Is there a gap in a qutrit chain with the moves 01 ↔ 10 and 12 ↔ 22?

Each site of an infinite chain has the states |0⟩, |1⟩, |2⟩, and H = Σhᵢ, where hᵢ acts on 2 consecutive sites as P₁ + P₂ + P₃, with orthogonal projectors on
P₁: |01⟩ − 3|10⟩
P₂: |12⟩ − |22⟩
P₃: |02⟩
Bound Δ, the infimum of the positive spectrum over all finite defects and domain walls between zero-energy states.

All bounds are rounded outwards (lower ones down, upper ones up). The percentage width comes from the printed bounds, as does the percentage after “at least”, which is rounded down.

The moves conserve the count N(1) + N(2). Up to period 3, the repeating patterns on which no term acts are 0 and 1.

Upper bounds. H maps a finite defect in such patterns only to other shapes and positions of it, and any positive level among these is at least Δ (z is the Bloch phase per step, tried at ±1). A search of hundreds of defects for low levels gave these examples:
- …000 201202 000…, …000 210202 000… and …000 202202 000… form a closed class, which stays in place. On it 10H = [[26,−3,−5], [−3,39,0], [−5,0,35]]. Here the lowest level is (30 − 3√5)/10 ≤ 2.330.
- …000 2012 000…, …000 2102 000… and …000 2022 000… form a closed class, which stays in place. On it 10H = [[16,−3,−5], [−3,29,0], [−5,0,25]]. Here the lowest level is (20 − 3√5)/10 ≤ 1.330.
- …000 1 000… only hops, in steps of 1. On it 10H = 10 − 3z − 3z⁻¹. At z = 1 this is 2/5.
- …111 2 000… reaches more than 1000 shapes. Keeping 3, 10, 40, 200, 1000 of them, always adding the narrowest neighbour (widths up to 3, 5, 7, 9, 11), and minimizing ⟨H²⟩/⟨H⟩, which ignores zero modes, gives Δ ≤ 0.260, 0.125, 0.0785, 0.0580, 0.0494.

On 3 sites, h₁+h₂ splits the strings on which it acts into connected classes:
001 010 100 (and 1 more with this spectrum): [[1,−3,0], [−3,10,−3], [0,−3,9]]/10, eigenvalues 0, 7/10, 13/10
002 (and 3 more with this spectrum): 1
012 022 102: [[6,−5,−3], [−5,15,0], [−3,0,19]]/10, characteristic polynomial (x − 2)(20x² − 40x + 11), eigenvalues (10 − 3√5)/10, (10 + 3√5)/10, 2
112 122 212 222: [[1,−1,0,0], [−1,2,0,−1], [0,0,1,−1], [0,−1,−1,2]]/2, characteristic polynomial x(x − 1)(2x² − 4x + 1), eigenvalues 0, (2 − √2)/2, 1, (2 + √2)/2
120 220 (and 2 more with this spectrum): [[1,−1], [−1,1]]/2, eigenvalues 0, 1

Lower bounds. Let εₘ be the least nonzero level of m consecutive terms with open ends. Terms more than 1 apart commute, so their products are ≥ 0, and ‖h‖ ≤ 1. Squaring the block and adding its translates, as Knabe did, then gives Δ ≥ (mεₘ − 1)/(m − 1), which no length below makes positive. More flexibly, a semidefinite program makes Σᵢⱼhᵢhⱼ/(m − |i − j|) − γΣhᵢ/m + Y⊗1 − 1⊗Y ≥ 0 on the block, where Y acts on the excited states of m − 1 terms, within each class of strings that they connect. Over all translates Y cancels and only distant products are missing, so H² ≥ γH and Δ ≥ γ.
m | largest matrix | εₘ ≥ | in the class of | unknowns in Y | γ | seconds
2 | 4 | 0.2928 | 112 | 3 | fails (≈ −0.41) | 0.02
3 | 8 | 0.1453 | 1112 | 25 | fails (≈ −0.035) | 0.04
4 | 16 | 0.1002 | 11112 | 152 | 0.00418 | 0.3
5 | 32 | 0.0781 | 111112 | 832 | 0.0202 | 0.9
6 | 64 | 0.0659 | 1111112 | 4383 | 0.0268 | 22
7 | 128 | 0.0582 | 11111112 | – | not run | 0.6

What mattered at m = 5. Each version of that inequality is limited by a worst block state (uncertified), whose products at distance 0, 1, … add up to about the best γ, in units of its energy. With Y = 0 it has 10, 26, 28, 26, 10% of its energy on successive terms, whereas Y forces equal shares.
version | % of its energy in the leading parts of h | products by distance | γ
Y = 0 | P₂: 100 | 1.000, −1.231, 0.109, 0.007, 0.001 | none
no products beyond distance 1 | P₂: 100 | 1.000, −1.176 | none
full | P₂: 100 | 1.0000, −1.0866, 0.0945, 0.0101, 0.0022 | 0.0202

So 0.0268 ≤ Δ ≤ 0.0494, a width of 46% of the upper bound. The level ε₇ exceeds Δ by at least 17%.